Quantum Max Cut on a graph with 7 vertices and 11 edges

On 7 qubits, hᵢⱼ = (1 − SWAPᵢⱼ)/2 projects on a singlet. Bound the top eigenvalue λ of Σ hᵢⱼ over the 11 edges 1–2, 1–4, 2–3, 2–5, 2–6, 2–7, 3–4, 4–5, 4–6, 4–7, 6–7.

Bounds are rounded outwards (lower ones down, upper ones up). Percentages come from the printed bounds, and the share of λ that the matching achieves is rounded down.

Any state's score bounds λ from below. A maximum cut, {1,3,5,6,7} | {2,4}, misses 6–7, and scores 10/2 as a product state. Singlets on the matching 1–4, 2–5, 6–7 leave 1/4 on the other edges, and score 3 + 8/4 = 5.

From above, a star of d edges has Σh ≤ (d+1)/2, so the positive parts of 2⟨h⟩ − 1 form a fractional matching. Its dual, yᵢ + yⱼ ≥ 1 with y = 1 on {2,4,7} (0 elsewhere), gives λ ≤ (11 + 3)/2 = 7.

Squares of Hermitian operators are nonnegative, and expand by h² = h and {hᵢⱼ, hᵢₖ} = (hᵢⱼ + hᵢₖ − hⱼₖ)/2. Images are under the 24 symmetries generated by (6 7), (3 5), (2 4) and (1 3).
  (5 − 2(h₁₂ + h₂₃ + h₂₅) − (h₂₆ + h₂₇))² = 25 − 10(h₁₂ + h₂₃ + h₂₅) − 5.5(h₂₆ + h₂₇) − 2(h₁₃ + h₁₅ + h₃₅) − (h₁₆ + h₁₇ + h₃₆ + h₃₇ + h₅₆ + h₅₇) − 0.5h₆₇, weight 4, 2 images
  (3 − 2(h₂₆ + h₂₇ + h₆₇))² = 9 − 6(h₂₆ + h₂₇ + h₆₇), weight 3, 2 images
The weighted sum is ≥ 0, with constant 2×4×25 + 2×3×9 = 254. Dropping non-edges, each coefficient of −h should reach 40:
  1–2, 1–4, 2–3, 2–5, 3–4, 4–5: 4×10 = 40
  2–6, 2–7, 4–6, 4–7: 4×5.5 + 3×6 = 40
  6–7: 2×4×0.5 + 2×3×6 = 40
So λ ≤ 254/40 = 6.35.

Diagonalization certifies 5.99999 ≤ λ ≤ 6.00001. Measured from the lower end, the stars are 17% off and these squares 5.8%. At level k of a hierarchy, a semidefinite program finds the best sum of squares of degree-k polynomials in Paulis or swaps:
  Pauli level 1 (6 moments): λ ≤ 9.5001, 58% off
  swap level 1 (20 moments): λ ≤ 6.0348, 0.58% off
  Pauli level 2 (20 moments): λ ≤ 6.0185, 0.31% off
  swap level 2 (31 moments, 0.2 s): λ ≤ 6.00001, <0.001% off

Uncertified ⟨h⟩ at swap level 1 (in brackets, one of several top eigenstates, symmetrized), for one edge of each symmetry class: 0.63 (0.67) on 1–2, 0.44 (0.25) on 2–6, 0.49 (1.00) on 6–7.

Total spin 7/2 scores 0. For each lower total spin S, the top eigenvalue, and its bound from swap level 1 with ⟨hS²⟩ = S(S+1)⟨h⟩ imposed:
  S = 5/2, irrep [6,1], dimension 7 − 1 = 6: 3.5; bound 3.501
  S = 3/2, irrep [5,2], dimension 21 − 7 = 14: 6; bound 6.001
  S = 1/2, irrep [4,3], dimension 35 − 21 = 14: 6; bound 6.001
Only S = 1/2 and 3/2 have bounds reaching λ.

By the printed squares alone, the matching achieves 5/6.35 ≥ 78.7% of λ.